Four strictly correlated electrons in a dot of 14 squares

In the continuous plane, the density ρ is constant on unit squares, listed with their lowest corners: A (0,0) 0.2, B (1,0) 0.4, C (2,0) 0.6, D (0,1) 0.3, E (1,1) 0.6, F (2,1) 0.4, G (3,1) 0.3, H (0,2) 0.2, J (1,2) 0.3, K (2,2) 0.2, L (3,2) 0.2, M (0,3) 0.1, P (1,3) 0.1, Q (2,3) 0.1. Pairs at distance d repel with w = 1/d. V is the least mean repulsion of any plan, a joint distribution of the 4 positions with density ρ.

Bounds on V are rounded outwards (lower ones down, upper ones up). Gaps come from the printed numbers.

With ∫rρ = (7.5, 6.3) and ∫r²ρ ≈ 31.467, the mean d² of a pair is at most (2/3)(31.467 − 95.94/4) = 4.988, which would need a fixed centre of mass. As w is falling and convex in d², V ≥ 2.686.

A plan on cell centres becomes a continuous one, with the same distances, when all particles slide together across their cells. This one gives V ≤ 3.346:
probability | cells | d² | repulsion, rounded
0.2 | ACEK | 4, 2, 8, 2, 4, 2 | 0.5000 + 0.7071 + 0.3536 + 0.7071 + 0.5000 + 0.7071 = 3.4749
0.2 | BDFJ | 2, 2, 4, 4, 2, 2 | 0.7071 + 0.7071 + 0.5000 + 0.5000 + 0.7071 + 0.7071 = 3.8284
0.1 | BDFQ | 2, 2, 10, 4, 8, 4 | 0.7071 + 0.7071 + 0.3162 + 0.5000 + 0.3536 + 0.5000 = 3.0840
0.1 | BFJL | 2, 4, 8, 2, 2, 4 | 0.7071 + 0.5000 + 0.3536 + 0.7071 + 0.7071 + 0.5000 = 3.4749
0.1 | CEGH | 2, 2, 8, 4, 2, 10 | 0.7071 + 0.7071 + 0.3536 + 0.5000 + 0.7071 + 0.3162 = 3.2911
0.1 | CEGM | 2, 2, 13, 4, 5, 13 | 0.7071 + 0.7071 + 0.2774 + 0.5000 + 0.4472 + 0.2774 = 2.9162
0.1 | CEGP | 2, 2, 10, 4, 4, 8 | 0.7071 + 0.7071 + 0.3162 + 0.5000 + 0.5000 + 0.3536 = 3.0840
0.1 | CEHL | 2, 8, 5, 2, 5, 9 | 0.7071 + 0.3536 + 0.4472 + 0.7071 + 0.4472 + 0.3333 = 2.9955

For a lower bound, take any plan and round each coordinate up or down at random, independently and without bias, to a mesh of spacing h. That adds a variance of h²/6 on average, so if w″ ≤ κ the repulsion rises by at most κh²/6 for each pair and axis, or 2κh² in all. Lowering 1/d to (3c² − d²)/(2c³) for d < c makes κ = 2/c³. Whatever the plan, each cell's weight goes equally to its corners, giving node occupations m. So for any potential u on the nodes, the rounded plan costs at least the mesh bound, Σmu + min(repulsion − Σu), minimized over all their configurations. For h = 1 and c = 2.1, with an optimal u rounded:
y = 0, x = 0, 1, 2, 3: m = 0.05, 0.15, 0.25, 0.15; u = 0.213, 0.524, 0.649, 0.47
y = 1, x = 0, 1, 2, 3, 4: m = 0.125, 0.375, 0.5, 0.325, 0.075; u = 0.384, 0.796, 0.946, 0.753, 0.33
y = 2, x = 0, 1, 2, 3, 4: m = 0.125, 0.35, 0.375, 0.275, 0.125; u = 0.375, 0.777, 0.923, 0.724, 0.307
y = 3, x = 0, 1, 2, 3, 4: m = 0.075, 0.175, 0.175, 0.125, 0.05; u = 0.205, 0.474, 0.589, 0.434, 0.163
y = 4, x = 0, 1, 2, 3: m = 0.025, 0.05, 0.05, 0.025; u = 0, 0.132, 0.171, 0.122
Rounded down, Σmu is 2.5954 and the minimum is 0.1179, with particles at (1, 1), (1, 1), (4, 1) and (2, 3).

Finer meshes, with upper bounds from sliding plans across cells of side h (the best of which stands for V in gap/V), give
h | nodes | c | mesh bound | 2κh², rounded up | V ≥ | V ≤ | gap/V | time
1 | 23 | 2.1 | 2.713 | 0.432 | 2.281 | 3.346 | 34% | 0.05 s
1/2 | 73 | 1.8 | 2.924 | 0.172 | 2.752 | 3.134 | 12% | 1 s
1/3 | 151 | 1.7 | 2.979 | 0.091 | 2.888 | 3.100 | 6.8% | 19 s

Averages over the finest plan (uncertified):
one electron in | the others' centre | nearest neighbour
A, around (0.5, 0.5) | (2.3, 1.8) | 1.7
B, around (1.5, 0.5) | (2.0, 2.0) | 1.4
C, around (2.5, 0.5) | (1.6, 1.9) | 1.5
D, around (0.5, 1.5) | (2.4, 1.6) | 1.6
E, around (1.5, 1.5) | (2.0, 1.6) | 1.4
F, around (2.5, 1.5) | (1.7, 1.7) | 1.5
G, around (3.5, 1.5) | (1.4, 1.5) | 1.7
H, around (0.5, 2.5) | (2.3, 1.2) | 1.7
J, around (1.5, 2.5) | (2.1, 1.2) | 1.6
K, around (2.5, 2.5) | (1.5, 1.2) | 1.7
L, around (3.5, 2.5) | (1.5, 1.2) | 1.9
M, around (0.5, 3.5) | (2.1, 1.2) | 2.2
P, around (1.5, 3.5) | (1.9, 1.1) | 2.0
Q, around (2.5, 3.5) | (1.7, 1.1) | 2.1